A lower bound worked in full for H₂NO⁺, (4e, 4o)

The model geometry is planar C2v, with these bond lengths in Å: N–O 1.16; each N–H 1.06. Angle: H1–N–H2 119°. H is the Coulomb Hamiltonian of 4 electrons in the 4 natural orbitals of a ¹A₁ CASSCF/cc-pVDZ solution, with 6 inner orbitals (4 a₁, 2 b₂) kept full.

Orbitals (C2v labels; main atomic weights):
1 (a₁): σ(N–O); O 2p 55%, N 2p 34%
2 (b₁): π(N–O); N 2p 51%, O 2p 48%
3 (b₁): π*(N–O); O 2p 51%, N 2p 48%
4 (a₁): σ*(N–O); O 2p 32%, N 2p 31%, N 2s 18%

With E_pq = Σ_σ a†_pσ a_qσ, and leaving out the constant energy of the nuclei and inner orbitals, H = Σ h_pq E_pq + ½ Σ (pq|rs)(E_pq E_rs − δ_qr E_ps). The integrals below, rounded to whole millihartrees (mEh), define this finite model, whose lower bounds say nothing about the continuum. Those not related to them by permutation symmetry are zero.
h₁₁ = −3415, h₂₂ = −2778, h₃₃ = −2477, h₄₄ = −2153, h₁₄ = 60, h₂₃ = −97
(11|11) = 831, (22|22) = 595, (33|33) = 681, (44|44) = 890, (11|22) = 633, (11|33) = 655, (11|44) = 833, (22|33) = 623, (22|44) = 661, (33|44) = 706
(12|12) = 46, (13|13) = 21, (14|14) = 220, (23|23) = 213, (24|24) = 37, (34|34) = 50
(11|14) = −33, (11|23) = 42, (12|13) = −1, (12|24) = 7, (12|34) = −42, (13|24) = −25, (13|34) = 2, (14|22) = −9, (14|23) = −172, (14|33) = −31, (14|44) = −36, (22|23) = 18, (23|33) = 39, (23|44) = 35, (24|34) = −4

Enclose its lowest singlet energy E by a trial state and a certificate short enough to check.

Energy bounds are rounded outwards (lower ones down, upper ones up), and floors on eigenvalues and the certificate's constant are rounded down. Gaps come from the printed energies.

The determinant Φ with occupations |2200⟩ has E₀ = 2h₁₁ + 2h₂₂ + (11|11) + (22|22) + 4(11|22) − 2(12|12) = −8520. These orthogonal functions have its spin:
E₃₂²Φ/2, with coupling to Φ (23|23) = 213, lies −2h₂₂ + 2h₃₃ − (22|22) + (33|33) − 4(11|22) + 4(11|33) + 2(12|12) − 2(13|13) = 826 above it
E₃₂E₄₁Φ, with squared norm 4 and coupling to Φ −2(13|24) + 4(14|23) = −638
E₄₁²Φ/2, with coupling to Φ (14|14) = 220
E₃₁²E₄₂²Φ/4, with coupling to Φ 0
On Φ and these, H − E₀ has the lower triangle [0; 213, 826; −638, −604, 8656; 220, 0, −604, 2713; 0, 220, −638, 213, 3555]. The coefficients 1, −0.2, 0.05, −0.07, 0.03 give E ≤ −8520 − 97.7674/1.0558 ≤ −8612.60. Full CI, which is numerically exact, gives E ≤ −8615.855, so the correlation energy E₀ − E is 95.855 mEh.

On 4 electrons, H is a sum over pairs of K = (h + h′)/3 + v, where h and h′ act on the pair's two electrons and v is their repulsion. A singlet has on average 3 singlet and 3 triplet pairs. Each costs at least K's lowest eigenvalue for its spin (the D condition). The normalized pair 11 has 2×(−3415)/3 + 831 = −1445.7, and 12 has (−3415 − 2778)/3 + 633 ± 46. Here are K's blocks, as rounded lower triangles, each with a floor on its eigenvalues that was proved by exact elimination.
Singlet 11, 14, 22, 23, 33, 44: [−1445.7; −18.4, −803.0; 46.0, 9.9, −1257.0; −1.4, −67.0, −20.3, −915.7; 21.0, 2.8, 213.0, 9.4, −970.3; 220.0, −22.6, 37.0, −5.7, 50.0, −545.3] ≥ −1503.8
Singlet 12, 13, 24, 34: [−1385.3; 8.7, −1288.0; 18.0, −214.0, −945.7; −197.0, −9.0, −1.3, −787.3] ≥ −1447.5
Triplet 12, 13, 24, 34: [−1477.3; 10.7, −1330.0; −4.0, 130.0, −1019.7; 147.0, 13.0, 6.7, −887.3] ≥ −1512.6
Triplet 14, 23: [−1243.0; −17.0, −1341.7] ≥ −1344.6
So E ≥ −3×1503.8 − 3×1512.6 = −9049.2, a gap of 452% of the correlation energy.

Holes give the Q condition. The full shell has the Fock elements F₁₁ = −3415 + 831 + 2×633 − 46 + 2×655 − 21 + 2×833 − 220 = 1371, F₂₂ = −2778 + 595 + 2×633 − 46 + 2×623 − 213 + 2×661 − 37 = 1355, F₃₃ = −2477 + 681 + 2×655 − 21 + 2×623 − 213 + 2×706 − 50 = 1888, F₄₄ = −2153 + 890 + 2×833 − 220 + 2×661 − 37 + 2×706 − 50 = 2830, F₁₄ = −98 and F₂₃ = 119, and the energy tr(h + F) = −3379. Its 4 holes have −F for h and the same repulsion, and form 3 singlet and 3 triplet pairs.
Singlet 11, 14, 22, 23, 33, 44: [−83.0; −0.5, −347.3; 46.0, 9.9, −308.3; −1.4, −67.0, −30.6, −245.0; 21.0, 2.8, 213.0, −0.9, −577.7; 220.0, −4.7, 37.0, −5.7, 50.0, −996.7] ≥ −1051.2
Singlet 12, 13, 24, 34: [−229.7; 1.3, −410.3; 30.7, −214.0, −697.0; −197.0, 3.7, −8.7, −816.7] ≥ −876.8
Triplet 12, 13, 24, 34: [−321.7; 3.3, −452.3; −16.7, 130.0, −771.0; 147.0, 0.3, −0.7, −916.7] ≥ −951.2
Triplet 14, 23: [−787.3; −17.0, −671.0] ≥ −789.8
So E ≥ −3379 − 3×1051.2 − 3×951.2 = −9386.2, a gap of 804%.

Subtracting squares first does better. Let γ_pq = ⟨E_pq⟩ and Γ_pq,rs = Σ_στ ⟨a†_pσ a†_qτ a_sτ a_rσ⟩ = Γ_qp,sr = Γ_rs,pq in a real state, so that ⟨H⟩ = Σ h_pq γ_pq + ½ Σ (pr|qs) Γ_pq,rs. ‖B‖² is ⟨B†B⟩ summed over any spin components, P†_pq = a†_p↑a†_q↓ + a†_q↑a†_p↓ (one term if p = q), and T†_pq creates a normalized triplet pair.
s₁ = ‖E₁₄ − 0.5E₂₃ − 0.22E₃₂ + 0.14E₄₁‖² = 0.0196γ₁₁ + 0.0484γ₂₂ + 0.25γ₃₃ + γ₄₄ + 1.0196Γ₁₄,₄₁ + 0.2984Γ₂₃,₃₂ + 0.28Γ₁₁,₄₄ − 0.58Γ₁₂,₄₃ − 1.0616Γ₁₃,₄₂ + 0.22Γ₂₂,₃₃
s₂ = ‖T†₁₄‖² = 3 − 1.5γ₁₁ − 1.5γ₄₄ + 0.5Γ₁₄,₁₄ − 0.5Γ₁₄,₄₁
s₃ = ‖P†₁₁ + 0.28P†₂₂ + 0.1P†₄₄ + 0.09P†₃₃‖² = 1.0965 − γ₁₁ − 0.0784γ₂₂ − 0.0081γ₃₃ − 0.01γ₄₄ + 0.5Γ₁₁,₁₁ + 0.0392Γ₂₂,₂₂ + 0.00405Γ₃₃,₃₃ + 0.005Γ₄₄,₄₄ + 0.28Γ₁₁,₂₂ + 0.09Γ₁₁,₃₃ + 0.1Γ₁₁,₄₄ + 0.0252Γ₂₂,₃₃ + 0.028Γ₂₂,₄₄ + 0.009Γ₃₃,₄₄
s₄ = ‖P†₁₂ − 0.11P†₃₄ + 0.05P†₂₄ − 0.01P†₁₃‖² = 2.0294 − 1.0001γ₁₁ − 1.0025γ₂₂ − 0.0122γ₃₃ − 0.0146γ₄₄ − 0.1022γ₁₄ + 0.031γ₂₃ + Γ₁₂,₁₂ + Γ₁₂,₂₁ + 0.0001Γ₁₃,₁₃ + 0.0001Γ₁₃,₃₁ + 0.0025Γ₂₄,₂₄ + 0.0025Γ₂₄,₄₂ + 0.0121Γ₃₄,₃₄ + 0.0121Γ₃₄,₄₃ − 0.02Γ₁₂,₁₃ + 0.1Γ₁₂,₂₄ − 0.02Γ₁₂,₃₁ − 0.22Γ₁₂,₃₄ + 0.1Γ₁₂,₄₂ − 0.22Γ₁₂,₄₃ − 0.001Γ₁₃,₂₄ + 0.0022Γ₁₃,₃₄ − 0.001Γ₁₃,₄₂ + 0.0022Γ₁₃,₄₃ − 0.011Γ₂₄,₃₄ − 0.011Γ₂₄,₄₃
s₅ = ‖P†₂₂ − 0.34P†₂₃ + 0.19P†₃₃ + 0.11P†₁₄‖² = 1.2915 − 0.0121γ₁₁ − 1.1156γ₂₂ − 0.1517γ₃₃ − 0.0121γ₄₄ + 0.8092γ₂₃ + 0.0121Γ₁₄,₁₄ + 0.0121Γ₁₄,₄₁ + 0.5Γ₂₂,₂₂ + 0.1156Γ₂₃,₂₃ + 0.1156Γ₂₃,₃₂ + 0.01805Γ₃₃,₃₃ + 0.22Γ₁₄,₂₂ − 0.0748Γ₁₄,₂₃ − 0.0748Γ₁₄,₃₂ + 0.0418Γ₁₄,₃₃ − 0.68Γ₂₂,₂₃ + 0.19Γ₂₂,₃₃ − 0.1292Γ₂₃,₃₃
s₆ = ‖P†₁₁ − 0.67P†₁₄‖² = 1.8978 − 1.4489γ₁₁ − 0.4489γ₄₄ + 1.34γ₁₄ + 0.5Γ₁₁,₁₁ + 0.4489Γ₁₄,₁₄ + 0.4489Γ₁₄,₄₁ − 1.34Γ₁₁,₁₄
s₇ = ‖E₂₃ + 0.54E₁₄ + 0.16E₃₂ − 0.05E₄₁‖² = 0.0025γ₁₁ + 0.0256γ₂₂ + γ₃₃ + 0.2916γ₄₄ + 0.2941Γ₁₄,₄₁ + 1.0256Γ₂₃,₃₂ − 0.054Γ₁₁,₄₄ + 0.0728Γ₁₂,₄₃ + 1.064Γ₁₃,₄₂ + 0.32Γ₂₂,₃₃
s₈ = ‖P†₂₂ − 0.3P†₁₁ + 0.22P†₃₃‖² = 1.1384 − 0.09γ₁₁ − γ₂₂ − 0.0484γ₃₃ + 0.045Γ₁₁,₁₁ + 0.5Γ₂₂,₂₂ + 0.0242Γ₃₃,₃₃ − 0.3Γ₁₁,₂₂ − 0.066Γ₁₁,₃₃ + 0.22Γ₂₂,₃₃
s₉ = ‖E₁₃ − 0.69E₂₄‖² = γ₃₃ + 0.4761γ₄₄ + Γ₁₃,₃₁ + 0.4761Γ₂₄,₄₂ − 1.38Γ₁₄,₃₂
s₁₀ = ‖E₂₄ + 0.69E₁₃‖² = 0.4761γ₃₃ + γ₄₄ + 0.4761Γ₁₃,₃₁ + Γ₂₄,₄₂ + 1.38Γ₁₄,₃₂

In ⟨H⟩ − 522s₁ − 211.9s₂ − 273s₃ − 110s₄ − 69s₅ − 20.3s₆ − 134s₇ − 111s₈ − 101.8s₉ − 6.3s₁₀, these coefficients change:
constant: −3×211.9 − 1.0965×273 − 2.0294×110 − 1.2915×69 − 1.8978×20.3 − 1.1384×111 ≥ −1412.28
γ₁₁: −3415 − 0.0196×522 + 1.5×211.9 + 273 + 1.0001×110 + 0.0121×69 + 1.4489×20.3 − 0.0025×134 + 0.09×111 ≈ −2684.47
γ₂₂: −2778 − 0.0484×522 + 0.0784×273 + 1.0025×110 + 1.1156×69 − 0.0256×134 + 111 ≈ −2487.04
γ₃₃: −2477 − 0.25×522 + 0.0081×273 + 0.0122×110 + 0.1517×69 − 134 + 0.0484×111 − 101.8 − 0.4761×6.3 ≈ −2826.91
γ₄₄: −2153 − 522 + 1.5×211.9 + 0.01×273 + 0.0146×110 + 0.0121×69 + 0.4489×20.3 − 0.2916×134 − 0.4761×101.8 − 6.3 ≈ −2436.71
γ₁₄: 120 + 0.1022×110 − 1.34×20.3 = 104.04
γ₂₃: −194 − 0.031×110 − 0.8092×69 ≈ −253.24
Γ₁₁,₁₁: 415.5 − 0.5×273 − 0.5×20.3 − 0.045×111 ≈ 263.86
Γ₁₂,₁₂: 633 − 110 = 523
Γ₁₂,₂₁: 46 − 110 = −64
Γ₁₃,₁₃: 655 − 0.0001×110 ≈ 654.99
Γ₁₃,₃₁: 21 − 0.0001×110 − 101.8 − 0.4761×6.3 ≈ −83.81
Γ₁₄,₁₄: 833 − 0.5×211.9 − 0.0121×69 − 0.4489×20.3 ≈ 717.1
Γ₁₄,₄₁: 220 − 1.0196×522 + 0.5×211.9 − 0.0121×69 − 0.4489×20.3 − 0.2941×134 ≈ −255.64
Γ₂₂,₂₂: 297.5 − 0.0392×273 − 0.5×69 − 0.5×111 ≈ 196.8
Γ₂₃,₂₃: 623 − 0.1156×69 ≈ 615.02
Γ₂₃,₃₂: 213 − 0.2984×522 − 0.1156×69 − 1.0256×134 ≈ −88.17
Γ₂₄,₂₄: 661 − 0.0025×110 ≈ 660.73
Γ₂₄,₄₂: 37 − 0.0025×110 − 0.4761×101.8 − 6.3 ≈ −18.04
Γ₃₃,₃₃: 340.5 − 0.00405×273 − 0.01805×69 − 0.0242×111 ≈ 335.46
Γ₃₄,₃₄: 706 − 0.0121×110 ≈ 704.67
Γ₃₄,₄₃: 50 − 0.0121×110 ≈ 48.67
Γ₄₄,₄₄: 445 − 0.005×273 ≈ 443.64
Γ₁₁,₁₄: −66 + 1.34×20.3 ≈ −38.8
Γ₁₁,₂₂: 46 − 0.28×273 + 0.3×111 = 2.86
Γ₁₁,₃₃: 21 − 0.09×273 + 0.066×111 ≈ 3.76
Γ₁₁,₄₄: 220 − 0.28×522 − 0.1×273 + 0.054×134 ≈ 53.78
Γ₁₂,₁₃: 84 + 0.02×110 = 86.2
Γ₁₂,₂₄: 14 − 0.1×110 = 3
Γ₁₂,₃₁: −2 + 0.02×110 = 0.2
Γ₁₂,₃₄: −50 + 0.22×110 = −25.8
Γ₁₂,₄₂: −18 − 0.1×110 = −29
Γ₁₂,₄₃: −344 + 0.58×522 + 0.22×110 − 0.0728×134 ≈ −26.8
Γ₁₃,₂₄: −84 + 0.001×110 = −83.89
Γ₁₃,₃₄: 4 − 0.0022×110 ≈ 3.76
Γ₁₃,₄₂: −344 + 1.0616×522 + 0.001×110 − 1.064×134 ≈ 67.69
Γ₁₃,₄₃: −62 − 0.0022×110 ≈ −62.24
Γ₁₄,₂₂: 14 − 0.22×69 = −1.18
Γ₁₄,₂₃: −84 + 0.0748×69 ≈ −78.84
Γ₁₄,₃₂: −50 + 0.0748×69 + 1.38×101.8 − 1.38×6.3 ≈ 86.95
Γ₁₄,₃₃: 4 − 0.0418×69 ≈ 1.12
Γ₂₂,₂₃: 36 + 0.68×69 = 82.92
Γ₂₂,₃₃: 213 − 0.22×522 − 0.0252×273 − 0.19×69 − 0.32×134 − 0.22×111 ≈ 10.87
Γ₂₂,₄₄: 37 − 0.028×273 ≈ 29.36
Γ₂₃,₃₃: 78 + 0.1292×69 ≈ 86.91
Γ₂₄,₃₄: 70 + 0.011×110 = 71.21
Γ₂₄,₄₃: −8 + 0.011×110 = −6.79
Γ₃₃,₄₄: 50 − 0.009×273 ≈ 47.54
Sharing each, unrounded, among its equal moments gives new integrals, and a new K.
Singlet 11, 14, 22, 23, 33, 44: [−1261.94; −2.91, −1245.59; 2.86, −0.83, −1264.43; −1.41, 4.06, −1.06, −1244.46; 3.76, 0.79, 10.87, 1.77, −1213.68; 53.78, −26.39, 29.36, −5.66, 47.54, −737.20] ≥ −1267.50
Singlet 12, 13, 24, 34: [−1264.84; 0.99, −1265.95; 4.34, −8.10, −998.57; −26.30, −11.90, −10.00, −1001.20] ≥ −1267.49
Triplet 12, 13, 24, 34: [−1136.84; 0.79, −1098.33; −1.34, −75.79, −962.48; 0.50, 15.66, −3.21, −1098.54] ≥ −1136.86
Triplet 14, 23: [−734.32; −82.90, −1068.12] ≥ −1087.58
So E ≥ −1412.28 − 3×1267.50 − 3×1136.86 = −8625.36, a gap of 9.9%, and with the short trial state −8625.36 ≤ E ≤ −8612.60.

What each square buys, with the weights optimized afresh each time:
square | E ≥ with those up to it | E ≥ with all but it
s₁ | −8903 | −8849
s₂ | −8754.8 | −8796.1
s₃ | −8720.0 | −8710.6
s₄ | −8659.2 | −8716.0
s₅ | −8643.9 | −8646.7
s₆ | −8639.1 | −8630.5
s₇ | −8634.6 | −8633.9
s₈ | −8633.1 | −8634.6
s₉ | −8625.3 | −8633.1
s₁₀ | −8625.3 | −8625.3

A semidefinite program over all squares of aa, a†a† and a†a (DQG) certifies −8618.40 (a gap of 2.7%, in 0.02 s). Adding T1 and T2′, the sums of two squares of cubic operators whose three-electron terms cancel, gives −8615.918 (a gap of 0.066%, in 0.04 s).